Second-order bounds on the C5–N1 spin correlation in 3,4-dimethylenepyrrole

3,4-Dimethylenepyrrole, C₆H₇N, is the planar ring NH–CH–C(CH₂)–C(CH₂)–CH, numbered 1 to 5 in that order, with C6 on C3 and C7 on C4. The ring atoms lie on a circle in the yz plane, with z pointing from its centre to N1 and numbers increasing from +z towards +y, and outside bonds are radial (120° angles within substituents). Its bonds, and their symmetric copies, are N1–C2 = 1.35, C2–C3 = 1.44, C3–C4 = 1.51, C3–C6 = 1.36, N–H = 1.01 and C–H = 1.09 Å. Ĥ is the Coulomb Hamiltonian of 8 π electrons (42 more are frozen) in 7 orbitals: π₁² π₂² π₃² π₄² of Hartree–Fock (RHF) in cc-pVDZ, and the 3 virtual π combinations closest to the STO-3G space. Its rounded integrals define a finite-basis problem, not the continuum one. Energies are in Eh, with totals counted from E(RHF) = −285.624 Eh. The Fock levels are π₁ −0.580 (50% on N1), π₂ −0.407 (25% each on C3 and C4), π₃ −0.360, π₄ −0.199 (29% each on C2 and C5), π₅ 0.143 (24% each on C6 and C7), π₆ 0.327 (20% each on C2 and C5) and π₇ 0.425 (32% each on C3 and C4). Percentages are uncertified weights of orbitals on atoms and, below, of vectors in excitations i → a of the RHF determinant (only the largest are listed).

ψ is the lowest of 254 ¹A₁ states (in C₂v), and A is the C5–N1 spin correlation, the scalar product of the π spins on the two atoms, averaged over its C₂v images. Operators are projected on these states. Atomic orbitals are the valence STO-3G functions, projected on the active orbitals and Löwdin-orthogonalized. Enclose ⟨A⟩ in ψ with a width quadratic in the error of the trial states φ: configuration interaction truncated by excitation rank. A sharp floor under the second level may be used. Bounds are rounded outwards. Widths are taken from the printed bounds; other table entries, intermediate steps and diagnostics use unrounded values.

As exceptions, shares of the width and ratios quoted in the text come from the printed numbers. The bound s on the sine of φ's angle to ψ is rounded up.

On the ¹A₁ states, verified factorizations give A₋ = −0.5 ≤ A ≤ A₊ = 0.25. The second ¹A₁ level (34% π₄² → π₅²), rounded down, is β = 0.133. A verified Cholesky factorization of Ĥ − β plus a rank-one term proves that only ψ lies below it (this step needs the whole matrix, and is not timed below). Let E and a be the means in φ, r = (Ĥ − E)φ, σ = ‖r‖ and f = (A − a)φ. By Temple and Eckart, the sine of φ's angle to ψ is at most s = σ/√(σ² + (β − E)²).

For x ⊥ φ, subtracting [Ĥ, |x⟩⟨φ| − |φ⟩⟨x|] from A leaves ⟨A⟩ unchanged since ψ is an eigenstate (the hypervirial theorem). In φ, the mean becomes a′ = a − 2⟨r, x⟩ and the spread ρ = ‖f − Kx‖, where K is Ĥ − E projected off φ. Splitting ψ along and across φ then puts ⟨A⟩ between a′ ∓ 2sρ + s²(A∓ − a′ ∓ 2σ‖x‖), and solving Kx ≈ f removes the term linear in s.

CISDTQ has E = −0.0901 and σ = 0.01464, so s = 0.01464/√(0.01464² + 0.2231²) < 0.0656. It has a = −0.16457, ‖f‖ = 0.1988 and ⟨r, f⟩ = 3.29×10⁻⁵. On f, K has mean 0.73115 and root mean square 0.79556, so the best multiple is x = (0.73115/0.79556²) f = 1.16 f, with ρ = 0.1988×√(1 − (0.73115/0.79556)²) ≈ 0.0784. With x minimizing ρ among m vectors f, Kf, …:
m | ms | ρ | ‖x‖ | a′ | 2sρ | lower | upper
0 | – | 0.199 | 0 | −0.16457 | 0.0260 | −0.193 | −0.136
1 | 0.3 | 0.0784 | 0.230 | −0.16465 | 0.0103 | −0.177 | −0.152
2 | 0.9 | 0.0333 | 0.329 | −0.16456 | 0.00436 | −0.171 | −0.158
4 | 1 | 0.0121 | 0.370 | −0.16454 | 0.00159 | −0.1677 | −0.1611
8 | 2 | 0.00158 | 0.385 | −0.16457 | 0.000207 | −0.1663 | −0.1625
16 | 3 | 1.71×10⁻⁵ | 0.386 | −0.16457 | 2.23×10⁻⁶ | −0.1661 | −0.1627

At m = 8 the bounds are −0.16457 − 0.000207 − 0.00429×(0.3354 + 0.011) and −0.16457 + 0.000207 + 0.00429×(0.4146 + 0.011). The two terms in ρ are then 11% of the width, against 91% at m = 0. The last x is 17% π₂ → π₅, 14% π₂ → π₆ and 13% π₄² → π₅², and its largest contributions to a′ − a are 4.7×10⁻⁵ (π₂² π₃² π₄² → π₅² π₆² π₇²), −2.1×10⁻⁵ (π₁² π₂² π₃² → π₅² π₆² π₇²) and −1.8×10⁻⁵ (π₁² π₂² π₃ π₄ → π₅² π₆² π₇²).

Diagonalization gives −0.1646, from which these errors are counted. Each row uses the first m within 15% of its best width (before clipping to A's range), and the last column divides its width by 0.0178, the distance from RHF's −0.1468 to the uncertified true −0.1646 (A₋ or A₊ marks a bound no better than that):
φ | dimension | σ | s | error of a | of the last a′ | width at m = 0 | m used | lower | upper | relative width
RHF | 1 | 0.249 | 0.883 | 0.018 | −0.0078 | 0.75 | 2 | A₋ | A₊ | 42
CISD | 49 | 0.0913 | 0.389 | −2.9×10⁻⁵ | −0.00046 | 0.43 | 8 | −0.23 | −0.08 | 8.4
CISDT | 131 | 0.0873 | 0.373 | 0.00012 | −0.00040 | 0.41 | 8 | −0.23 | −0.09 | 7.9
CISDTQ | 218 | 0.0146 | 0.0656 | −8.5×10⁻⁶ | −6.2×10⁻⁶ | 0.057 | 8 | −0.1663 | −0.1625 | 0.21
CISDTQ5 | 248 | 0.0133 | 0.0594 | −1.2×10⁻⁵ | −4.6×10⁻⁶ | 0.051 | 8 | −0.1660 | −0.1628 | 0.18

From CISD to CISDTQ5, s falls 6.5-fold, the plain width 8.4-fold and the corrected one 47-fold. The RHF value, −0.14679, is first excluded by CISDTQ, and CISDTQ5 proves that correlation in this space lowers ⟨A⟩ by 0.0160 to 0.0193. ⟨A⟩ is negative, as CISD is the first to prove.